Second-order bounds on the dipole moment μ_z of imidazol-2-one

Imidazol-2-one, C₃H₄N₂O, is the planar ring NH–C(O)–NH–CH–CH, numbered 1 to 5 in that order, with O6 on C2. The ring atoms lie on a circle in the yz plane, with z pointing from its centre to C2 and numbers increasing from +z towards +y, and outside bonds are radial. Its bonds, and their symmetric copies, are N1–C2 = 1.39, N3–C4 = 1.39, C4–C5 = 1.36, C2–O6 = 1.22, N–H = 1.01 and C–H = 1.09 Å. Ĥ is the Coulomb Hamiltonian of 8 π electrons (36 more are frozen) in 6 orbitals: π₁² π₂² π₃² π₄² of Hartree–Fock (RHF) in cc-pVDZ, and the 2 virtual π combinations closest to the STO-3G space. Its rounded integrals define a finite-basis problem, not the continuum one. Energies are in Eh, with totals counted from E(RHF) = −299.720 Eh. The Fock levels are π₁ −0.631 (26% on C2), π₂ −0.471 (52% on O6), π₃ −0.459 (45% each on N1 and N3), π₄ −0.296 (27% each on C4 and C5), π₅ 0.296 (45% each on C4 and C5) and π₆ 0.319 (59% on C2). Percentages are uncertified weights of orbitals on atoms and, below, of vectors in excitations i → a of the RHF determinant (only the largest are listed).

ψ is the lowest of 57 ¹A₁ states (in C₂v), and A is the dipole moment μ_z, Σqz over all charges q, about the centre of nuclear charge (in D). Operators are projected on these states. Enclose ⟨A⟩ in ψ with a width quadratic in the error of the trial states φ: the normalized Møller–Plesset wavefunctions through a given order. A sharp floor under the second level may be used. Bounds are rounded outwards. Widths are taken from the printed bounds; other table entries, intermediate steps and diagnostics use unrounded values.

As exceptions, shares of the width and ratios quoted in the text come from the printed numbers. The bound s on the sine of φ's angle to ψ is rounded up.

The one-electron matrix of A has the rounded eigenvalues −9.52, −3.8, 0.12, 0.18, 6.52, 6.75, and the frozen electrons add −1.09. Filling the unrounded ones from either end with 4 pairs gives A₋ = −27.2 ≤ A ≤ A₊ = 26.1. The second ¹A₁ level (84% π₄ → π₆), rounded down, is β = 0.327. A verified Cholesky factorization of Ĥ − β plus a rank-one term proves that only ψ lies below it (this step needs the whole matrix, and is not timed below). Let E and a be the means in φ, r = (Ĥ − E)φ, σ = ‖r‖ and f = (A − a)φ. By Temple and Eckart, the sine of φ's angle to ψ is at most s = σ/√(σ² + (β − E)²).

For x ⊥ φ, subtracting [Ĥ, |x⟩⟨φ| − |φ⟩⟨x|] from A leaves ⟨A⟩ unchanged since ψ is an eigenstate (the hypervirial theorem). In φ, the mean becomes a′ = a − 2⟨r, x⟩ and the spread ρ = ‖f − Kx‖, where K is Ĥ − E projected off φ. Splitting ψ along and across φ then puts ⟨A⟩ between a′ ∓ 2sρ + s²(A∓ − a′ ∓ 2σ‖x‖), and solving Kx ≈ f removes the term linear in s.

Order 3 has E = −0.0444 and σ = 0.01415, so s = 0.01415/√(0.01415² + 0.3714²) ≈ 0.0381. It has a = −4.0992, ‖f‖ = 4.866 and ⟨r, f⟩ = −0.0122. On f, K has mean 0.43278 and root mean square 0.43998, so the best multiple is x = (0.43278/0.43998²) f = 2.24 f, with ρ = 4.866×√(1 − (0.43278/0.43998)²) ≈ 0.877. With x minimizing ρ among m vectors f, Kf, …:
m | ms | ρ | ‖x‖ | a′ | 2sρ | lower | upper
0 | – | 4.87 | 0 | −4.0992 | 0.371 | −4.51 | −3.68
1 | 0.1 | 0.877 | 10.9 | −4.0449 | 0.0668 | −4.15 | −3.93
2 | 0.4 | 0.393 | 11.4 | −4.0369 | 0.0299 | −4.11 | −3.96
4 | 0.6 | 0.0687 | 11.6 | −4.0339 | 0.00524 | −4.074 | −3.984
8 | 0.9 | 0.000844 | 11.6 | −4.0336 | 6.43×10⁻⁵ | −4.068 | −3.989
16 | 1 | 2.84×10⁻⁷ | 11.6 | −4.0337 | 2.17×10⁻⁸ | −4.068 | −3.989

At m = 4 the bounds are −4.0339 − 0.00524 − 0.00145×(23.17 + 0.33) and −4.0339 + 0.00524 + 0.00145×(30.13 + 0.33). The two terms in ρ are then 12% of the width, against 89% at m = 0. The last x is 57% π₄ → π₆, 18% π₃ → π₅ and 16% π₂ → π₆, and its largest contributions to a′ − a are 0.022 (π₄ → π₆), 0.016 (π₂ → π₆) and 0.0082 (π₂² → π₆²).

Diagonalization gives −4.03331, from which these errors are counted. Each row uses the first m within 15% of its best width, and the last column divides its width by 0.245, the distance from RHF's −4.278 to the uncertified true −4.033 (A₋ or A₊ marks a bound no better than that):
φ | dimension | σ | s | error of a | of the last a′ | width at m = 0 | m used | lower | upper | relative width
RHF | 1 | 0.205 | 0.531 | −0.24 | 0.0051 | 27 | 2 | −14 | 7 | 86
order 1 | 25 | 0.0753 | 0.203 | −0.22 | 0.0013 | 6.2 | 4 | −5.2 | −2.6 | 11
order 2 | 57 | 0.0320 | 0.0860 | −0.13 | −0.00081 | 2.1 | 4 | −4.23 | −3.79 | 1.8
order 3 | 57 | 0.0142 | 0.0381 | −0.066 | −0.00035 | 0.83 | 4 | −4.074 | −3.984 | 0.37
order 4 | 57 | 0.00645 | 0.0174 | −0.033 | −9.3×10⁻⁵ | 0.37 | 8 | −4.041 | −4.024 | 0.069
order 6 | 57 | 0.00139 | 0.00374 | −0.0076 | −3.7×10⁻⁶ | 0.074 | 8 | −4.03364 | −4.03288 | 0.0031

From order 1 to order 6, s falls 54-fold, the plain width 84-fold and the corrected one 3400-fold. The RHF value, −4.278095, is first excluded by order 2, and order 6 proves that correlation in this space raises ⟨A⟩ by 0.24445 to 0.24522 D. ⟨A⟩ is negative, as order 1 is the first to prove. Of the uncertified shift, 0.245, changes of occupation (chiefly π₁ −0.012, π₂ −0.028, π₄ −0.053, π₅ +0.065 and π₆ +0.035) supply 0.234. The other 0.011 is off-diagonal, A_pq times the density matrix, with its largest terms from π₂–π₄ (2×5.24×(−0.0152) ≈ −0.16), π₂–π₆ (2×1.58×0.0266 ≈ 0.084) and π₄–π₆ (2×2.64×0.0152 ≈ 0.080).